Weighted clusters for a compass–Γ-type model on the Cairo pentagonal lattice, K = (1, 1), Γ = 0.2

Spins 1/2 with Pauli matrices σ = (X, Y, Z) sit on the infinite Cairo pentagonal lattice (the dual of the tiling 3².4.3.4). Its 2D cell has six sites (A1, A2, B1 to B4), and B4(1,−1) is B4 shifted by (1,−1) cells. Each cell's ten bonds form two symmetry classes:
class 1, K₁ = 1: x-bonds A1–B3, A1–B4(1,−1), A2–B3, A2–B4; y-bonds A1–B1, A1–B2(1,0), A2–B1(0,1), A2–B2 (making a connected net)
class 2, K₂ = 1: z-bonds B1–B2, B3–B4(1,0) (making dimers)
H = Σ K σᵞᵢσᵞⱼ + Γ Σ (σᵅᵢσᵝⱼ + σᵝᵢσᵅⱼ) counts each bond once, with Γ = 0.2. Here γ is the bond's own axis, and α and β are the other two. Bound the ground-state energy per site, e.

Bounds are rounded outwards (lower ones down, upper ones up). Gaps and percentages come from the printed numbers.

Let k₁, k₂ be the means of ⟨σᵞσᵞ⟩ over each class and g₁, g₂ those of ⟨σᵅσᵝ + σᵝσᵅ⟩ over each class. Then e = (4/3)k₁ + (1/3)k₂ + (4/15)g₁ + (1/15)g₂. A symmetry that permutes the bonds' axes permutes X, Y and Z with them, by a rotation that includes time reversal if the permutation is odd. One bond is diagonal in Bell states, with levels −1, −1, 0.6, 1.4. Term by term, e ≥ −(5/3) × 1 > −1.6667.

Any state bounds e from above. These repeat a unit along the given cell vectors, perhaps with commuting or disjoint gates on top, so that interval arithmetic can evaluate them on the infinite lattice.
optimized unit | repeated by | e ≤
six unentangled spins | (1,0) (0,1) | −0.9635
six spins with 10 commuting gates exp(−iθSᶻSᶻ), one a bond, in local axes | (1,0) (0,1) | −1.0152
one 12-site cluster | (1,1) (1,−1) | −1.0199
one 12-site cluster joined by three 4-site gates | (1,1) (1,−1) | −1.0250

For Anderson's cluster bound, spread one cell's total couplings, 8 for k₁, 2 for k₂, 1.6 for g₁ and 0.4 for g₂, over the matching terms in a cluster, to make an operator W. Averaged over its symmetry copies, ⟨W⟩ = 6e in the ground state, so e ≥ λ/6 for its lowest eigenvalue λ. The weights can be tuned, and other terms added with weights that cancel over equivalent places, since neither changes that average. These are five of 38 clusters tried with tuned weights, each the best trade-off of bound and simplicity in its size range, except IV, picked as a weaker contrast:
I, B1 with two of its three neighbours and two further sites: B1, A1, A2(0,−1), B3(0,−1), B4(1,−1)
II, B1 with two of its three neighbours and four further sites: B1, A1, A2(0,−1), B3(0,−1), B4(1,−1), B3, B4(0,−1)
III, A1 with its four neighbours and three further sites: A1, B4(1,−1), B1, B2(1,0), B3, B1(1,0), A2(1,−1), B3(0,−1)
IV, a class-2 bond with its four neighbours and two further sites: B1, B2, A1, A2, A1(−1,0), A2(0,−1), B3, B4(0,−1)
V, a pentagon with four of its seven neighbours and two further sites: A1, B1, B2, A2, B3, A1(−1,0), A2(0,−1), B4, B4(1,−1), B3(−1,0), B3(0,−1)

The table has certified lower bounds on e, with the number of free weights in brackets. The gap is from a row's best bound to the best trial state's energy, relative to that energy's magnitude, 1.0250.
cluster | sites | bonds by class | equal weights | tuned weights | added pair terms | added four-site terms | gap | seconds
I | 5 | 4+1 | −1.1745 | −1.1361 (2) | −1.1334 (10) | none free | 11% | 0.1
II | 7 | 6+1 | −1.1740 | −1.1068 (4) | −1.1029 (32) | not run | 7.6% | 0.6
III | 8 | 6+2 | −1.1283 | −1.0847 (12) | −1.0674 (177) | not run | 4.1% | 11
IV | 8 | 8+1 | −1.1364 | −1.0918 (2) | −1.0861 (16) | not run | 6.0% | 0.5
V | 11 | 10+3 | −1.1221 | −1.0715 (10) | not run | not run | 4.5% | 7
On III, tuned weights close 42% of the gap from −1.1283 and added pair terms 17%.

Number the sites of V from 1 to 11. Each row's terms share its weight evenly.
for | terms | equal weight | mean in a ground state of that W | tuned weight
k₁ | 1–2, 3–4 | 1.6 | −0.400 | 2.91
k₁ | 1–5, 4–5 | 1.6 | −0.898 | 1.07
k₁ | 1–9, 4–8 | 1.6 | −0.817 | 1.45
k₁ | 2–7, 3–6 | 1.6 | −0.557 | 1.46
k₁ | 6–10, 7–11 | 1.6 | −0.748 | 1.11
k₂ | 2–3 | 2/3 | −0.622 | 1.3
k₂ | 8–10, 9–11 | 4/3 | −0.462 | 0.7
g₁ | 1–2, 3–4 | 0.32 | −0.060 | 0.71
g₁ | 1–5, 4–5 | 0.32 | −0.022 | 0.09
g₁ | 1–9, 4–8 | 0.32 | 0.027 | 0.41
g₁ | 2–7, 3–6 | 0.32 | −0.414 | 0.01
g₁ | 6–10, 7–11 | 0.32 | −0.100 | 0.38
g₂ | 2–3 | 2/15 | −0.056 | 0.28
g₂ | 8–10, 9–11 | 4/15 | −0.155 | 0.12
Equal weights let k₁ be −0.898 on 1–5 but −0.400 on the equivalent 1–2. Tuning gives these two terms the weights 0.54 and 1.5, and both means become −0.665 in a mixture of the tuned W's lowest states. With these rounded weights, interval Cholesky factorization proves W ≥ −6.4287, so e ≥ −1.0715.

The best lower bound is the table's entry for III with added pair terms, whose certificate isn't printed. So −1.0674 ≤ e ≤ −1.0250, which is 0.0615 to 0.1039 below the unentangled state's −0.9635. Diagonalizing 12 sites with periods (1,0) (0,2) gives an uncertified −1.0636.
uncertified mean | optimum of cluster III | best trial state | difference × coefficient in e
k₁ | −0.6508 | −0.6591 | −0.0111
k₂ | −0.5324 | −0.3576 | 0.0583
g₁ | −0.0571 | −0.0665 | −0.0025
g₂ | −0.1050 | −0.1406 | −0.0024
The last column adds up to 0.0423, which differs from cluster III's gap of 0.0424 owing to rounding.

Retuning cluster III, without added terms, at other values of Γ gives these bounds, beside its uncertified means:
Γ | e ≥ | k₁ | k₂ | g₁ | g₂
−0.4 | −1.1468 | −0.64 | −0.43 | 0.20 | 0.34
−0.2 | −1.0847 | −0.66 | −0.49 | 0.12 | 0.21
0 | −1.0566 | −0.65 | −0.56 | −0.0001 | 0.002
0.4 | −1.1468 | −0.64 | −0.43 | −0.20 | −0.34
0.6 | −1.2380 | −0.59 | −0.37 | −0.29 | −0.47
1 | −1.6233 | −0.18 | −0.02 | −0.80 | −0.92
Used as a trial state at another Γ, the original ground state has energy e + ((4/3)g₁ + (1/3)g₂)(Γ − 0.2), which can't be below that row's bound. Since e ≤ −1.0250, Γ = 0.6 gives (4/3)g₁ + (1/3)g₂ ≥ (−1.2380 + 1.0250)/0.4 ≥ −0.533 and Γ = −0.2 gives (4/3)g₁ + (1/3)g₂ ≤ (−1.0847 + 1.0250)/(−0.4) ≤ 0.150.